Fermions at fillings 1/6, 2/7 and 1/2 of the n = 1 Landau level, with dipolar repulsion

Spin-polarized fermions on the infinite plane are confined to the n = 1 Landau level, with ν particles per flux quantum. Lengths are in magnetic lengths. Parallel dipoles stand side by side in a frozen Gaussian transverse state with oscillator length 0.15. The net contact term is tuned to zero, and the rest falls as 1/r³. The pair potential is v(r) = (4/√π) ∫₀^∞ s² exp(−s²r²) ds/(1 + 0.045s²)^(3/2). The level's form factor is F = 1 − (1/2)x, with x = k². We bound ε, the least interaction energy per particle less the uniform mean field, in this projected model.

Bounds are rounded outwards: lower ones and their terms down, and upper ones (the trial states' energies) up. Gaps and percentages come from the printed numbers.

The guiding centres Rⱼ have a structure factor s = ⟨|Σⱼ exp(ik·Rⱼ)|²⟩/N ≥ 0, averaged over angles and without the mean density's peak. Write x = k² and [f] = ∫s f exp(−x/2) dx. A particle has on average aₘ = 2ν − 2(−1)ᵐ + [Lₘ] ≥ 0 partners of relative angular momentum m, with Laguerre's Lₘ(x). The statistics make aₘ = 0 for even m. With U = (1 − (1/2)x)² v̂/(4π), ε = ε₀ + [U]/2, where ε₀ = −½∫U exp(−x/2) dx = −1.84193, rounded down. Since s ≥ 0, any W ≤ U has [W] ≤ [U]. A certificate is a W whose moment the constraints bound from below. Interval arithmetic proves each inequality for all x > 0.

Those are the pair constraints. For three-fermion operators O, ⟨O†O + OO†⟩ ≥ 0 gives matrix conditions on the same unknowns. T2 is for a pair with odd m and a hole with angular momentum j about it, up to some m + j. Its diagonal is aₘ/4 + [ψ] ≥ 1, where ψ = 2(i!/(i + l)!) xˡ Lᵢ⁽ˡ⁾(x)² exp(−x/2), i = min(m, j) and l = |m − j|. T1 is for three particles, up to some total angular momentum, and starts with 3a₁ + a₃ ≥ 16 − 16/(3ν).

ν = 1/6. Use T2 for m = 3 and j = 5, with ψ = (1/10)x²(10 − 10x + (5/2)x² − (1/6)x³)² exp(−x/2).
W = 1.022L₀ + 0.112L₁ + 0.894L₂ + 0.07475L₃ + 0.015ψ = 2.10275 − 2.12425x + 1.11825x²/2 − 0.07475x³/6 + 0.015ψ ≤ U

x | 0.5 | 1 | 1.6 | 4 | 7.3 | 10 | 13.8
U | 1.313 | 0.554 | 0.085 | 1.860 | 11.62 | 24.57 | 48.98
W | 1.188 | 0.530 | 0.084 | 1.756 | 11.61 | 24.36 | 48.85

So [W] = 3.4735 − 4.2055ν + 0.112a₁ + 0.071a₃ + 0.015(a₃/4 + [ψ] − 1), and ε ≥ −1.84193 + 1.38629 = −0.45564.

ν = 2/7.
W = 0.94L₀ + 0.05L₁ + 0.87L₂ + 0.07L₃ = 1.93 − 2x + 1.08x²/2 − 0.07x³/6 ≤ U

x | 0.5 | 1 | 2.2 | 4 | 8.5 | 15
U | 1.313 | 0.554 | 0.020 | 1.860 | 16.88 | 58.01
W | 1.064 | 0.458 | 0.019 | 1.823 | 16.78 | 54.06

So [W] = 3.38 − 3.86ν + 0.05a₁ + 0.07a₃, and ε ≥ −1.8420 + 1.1385 = −0.7035.

ν = 1/2. Use T2 for m = 1 and j = 2, with ψ = x(2 − x)² exp(−x/2). The optimum with pair constraints alone violates it, with a₁/4 + [ψ] = 0.700.
W = 0.918L₀ + 0.06925L₁ + 0.839L₂ + 0.047L₃ + 0.085ψ = 1.87325 − 1.88825x + 0.98x²/2 − 0.047x³/6 + 0.085ψ ≤ U

x | 0.5 | 1 | 1.6 | 4 | 6 | 11.1 | 15
U | 1.313 | 0.554 | 0.085 | 1.860 | 6.900 | 30.94 | 58.01
W | 1.125 | 0.519 | 0.084 | 1.843 | 6.898 | 30.88 | 57.48

So [W] ≥ 1.57858 + 0.031a₃ + 0.085(a₁/4 + [ψ] − 1) + 0.016(3a₁ + a₃ − 16/3), and ε ≥ −1.84193 + 0.78929 = −1.05264.

Upper bounds come from Hartree–Fock states. Uniform occupation gives νε₀, and each density wave adds its direct energy less its exchange. Each crystal starts as named and is iterated towards self-consistency, which changes its pattern where marked. One crystal that converged poorly is left out.

State | ν = 1/6 | ν = 2/7 | ν = 1/2
uniform occupation | −0.3069 | −0.526 | −0.9209
stripes | −0.3865 (period 5) | −0.615 (period 4.8) | −0.9911 (period 5)
triangular Wigner crystal | −0.4119 | −0.630 | −0.9643
triangular crystal of 2-particle bubbles | −0.3948 (relaxed to a honeycomb) | −0.608 | −0.9915
triangular crystal of 3-particle bubbles | – | – | −0.9813

Optimized lower bounds follow, first from the pair constraints up to a given m, and last with one group of them left out.

Constraints | ν = 1/6 | ν = 2/7 | ν = 1/2 | Time
s ≥ 0 alone | −1.8420 | −1.842 | −1.8420 | –
m ≤ 1 | −1.8420 | −1.842 | −1.8420 | 0.03 s
m ≤ 3 | −0.4547 | −0.697 | −1.0754 | 0.03 s
m ≤ 5 | −0.4233 | −0.690 | −1.0718 | 0.06 s
m ≤ 7 | −0.4196 | −0.688 | −1.0718 | 0.04 s
m ≤ 11 | −0.4191 | −0.688 | −1.0697 | 0.05 s
m ≤ 15 | −0.4191 | −0.687 | −1.0682 | 0.07 s
m ≤ 19 | −0.4190 | −0.687 | −1.0682 | 0.09 s
pairs and T1 to 15 | −0.4190 | −0.687 | −1.0366 | 0.2 s
pairs and T2 to 4 | −0.4190 | −0.687 | −1.0483 | 0.1 s
pairs and T2 to 10 | −0.4189 | −0.674 | −1.0346 | 0.4 s
pairs and T1 to 15 and T2 to 16 | −0.4188 | −0.671 | −1.0271 | 1.0 s
m ≤ 19 without the statistics' zeros | −0.4190 | −0.689 | −1.0747 | –
m ≤ 19 without aₘ ≥ 0 | −0.5608 | −0.744 | −1.0733 | –

With gaps relative to the best trial state's gain over uniform occupation:
At ν = 1/6, −0.4188 ≤ ε ≤ −0.4119 (6.6%); T1 and T2 close 2.8% of the gap that pairs leave.
At ν = 2/7, −0.671 ≤ ε ≤ −0.630 (39%); T1 and T2 close 28% of the gap that pairs leave.
At ν = 1/2, −1.0271 ≤ ε ≤ −0.9915 (50%); T1 and T2 close 54% of the gap that pairs leave.

The first amplitudes at the relaxations' optima are uncertified, and 0 means under 0.0005.

m | 1 | 3 | 5 | 7
pseudopotential Vₘ | 0.191 | 0.132 | 0.0241 | 0.0110
ν = 1/6: aₘ with pair constraints | 0 | 0 | 0 | 0
with T1 and T2 | 0 | 0 | 0 | 0
in the best trial state | 0.002 | 0.05 | 0.29 | 0.81
ν = 2/7: aₘ with pair constraints | 0 | 0 | 2.73 | 3.58
with T1 and T2 | 0.20 | 0 | 2.92 | 1.51
in the best trial state | 0.14 | 0.89 | 1.82 | 1.73
ν = 1/2: aₘ with pair constraints | 1.49 | 0 | 5.08 | 1.71
with T1 and T2 | 1.55 | 0.82 | 3.25 | 1.91
in the best trial state | 1.46 | 1.64 | 2.28 | 2.47